Delsarte–Yudin bounds for 37 particles on the sphere S² with the flat-topped repulsion exp(−r³)

N = 37 classical particles lie on the unit sphere in ℝ³, and r is the chord between two. The energy E sums exp(−r³) over all 666 pairs, and E₀ is its minimum. Particles may coincide.

Bounds are rounded outwards (lower ones down, upper ones up). Gaps and the slack on the trial come from the printed bounds, and shares of the slack are rounded so that they add up.

Write exp(−r³) as f(t), with t = x·y = 1 − r²/2. The zonal polynomials of S² are P₁ = t, P₂ = (3t² − 1)/2, P₃ = (5t³ − 3t)/2, P₄ = (35t⁴ − 30t² + 3)/8, P₅ = (63t⁵ − 70t³ + 15t)/8, … By the addition theorem, each structure factor S_k = 1 + (2/37) Σ_pairs P_k(t) is a sum of squares. For h = Σ c_k P_k,
E = 684.5 c₀ − 18.5 h(1) + Σ_pairs (f − h) + 18.5 Σ_(k≥1) c_k S_k,
so E₀ ≥ 684.5 c₀ − 18.5 h(1) if h ≤ f and c₁, c₂, … ≥ 0. Numerically f = 0.226 + 0.454 P₁ + 0.325 P₂ + 0.0938 P₃ − 0.0271 P₄ − 0.0398 P₅ − 0.0197 P₆ + … The negative P₄ term rules out h = f.

Linear programs find h, and interval arithmetic proves h ≤ f. The dual optimum (uncertified) gives a particle w partners at each contact point t, and its first negative S_k shows the least degree worth trying next.
degree | t (w) with w ≥ 0.01 | f(t) | lower bound | next S_k ≤ −0.002 (k ≤ 30) | seconds
1 | −0.028 (36) | 0.052 | 34.9 | S₂ = −17 | 0.1
2 | −1 (9), 0.295 (27) | 0.0003, 0.187 | 93.8 | S₃ = −18 | 0.1
3 | −0.798 (10.4), 0.144 (21.3), 1 (4.2) | 0.001, 0.106, 1 | 120.77 | S₆ = −2.7 | 0.08
6 | −1 (0.94), −0.752 (10.1), 0.162 (20.8), 1 (4.1) | 0.0003, 0.001, 0.114, 1 | 120.95 | S₇ = −1.1 | 0.09
8 | −0.889 (4.4), −0.689 (6.7), 0.16 (20.8), 1 (4.2) | 0.001, 0.002, 0.113, 1 | 121.02 | S₂₀ = −0.87 | 0.1
20 | −0.897 (3.5), −0.811 (1.4), −0.683 (6.1), 0.16 (20.8), 1 (4.2) | 0.001, 0.001, 0.002, 0.113, 1 | 121.02 | – | 0.2

The best of 300 descents puts the particles on 7 sites, to within r = 0.02: 2 sites holding 6 and 5 sites holding 5. Pairs of sites lie at t = −1 (×1), −0.809 (×5), 0 (×10), 0.309 (×5). Its S_k start 0, 0.0068, 0, 12, 8.3, 0.47. Its verified energy gives 121.02 ≤ E₀ ≤ 122.50. Random positions average 150.29, so the correlation energy (the amount that the upper bound saves) is 27.79. Relative to the correlation energy, the gap is 315% at degree 1, 103% at 2, 6.2% at 3, 5.6% at 6, 5.3% at 8 and 5.3% at 20.

A short certificate is exactly
h = 0.20369 + 0.4105 P₁ + 0.2922 P₂ + 0.0894 P₃ + 0.0042 P₆,
with h ≤ f proved on 23 subintervals. It has h(1) = 0.99999 against f(1) = 1, so E₀ ≥ 120.92. Its slack on the trial is 1.58. From unrounded values, the S_k supply 4.7% of that, including S₂ (2.3%) and S₆ (2.4%). The table shares out the rest, assigning the trial's pairs to the nearest local minimum of f − h.
t | P₁, P₂, P₃, P₆ | f | h | pairs | share of slack
−1 | −1, 1, −1, 1 | 0.00034 | 0.00019 | 36 | 0.3%
−0.751 | −0.751, 0.346, 0.068, −0.284 | 0.00143 | 0.00136 | 125 | 1.7%
0.162 | 0.162, −0.461, −0.232, −0.154 | 0.11421 | 0.11417 | 425 | 93.2%
1 | 1, 1, 1, 1 | 1.00000 | 0.99999 | 80 | 0.1%

The same h gives E₀ ≥ 0.101845N² − 0.499995N for every N.
N | lower | trial's sites × occupancy | upper
35 | 107.26 | 3×5 + 5×4 | 108.93
36 | 113.99 | 4×5 + 4×4 | 115.58
37 | 120.92 | 2×6 + 5×5 | 122.50
38 | 128.06 | 1×7 + 1×6 + 5×5 | 129.93
39 | 135.40 | 7×5 + 1×4 | 137.50

Must particles come close? If all pairs have r ≥ r₀, h ≤ f is only needed there, and degree 30 gives E ≥ 121.21 for r₀ = 0.05, E ≥ 121.87 for r₀ = 0.1 and E ≥ 125.35 for r₀ = 0.2. The last exceeds the upper bound, so every ground state has a pair with r < 0.2.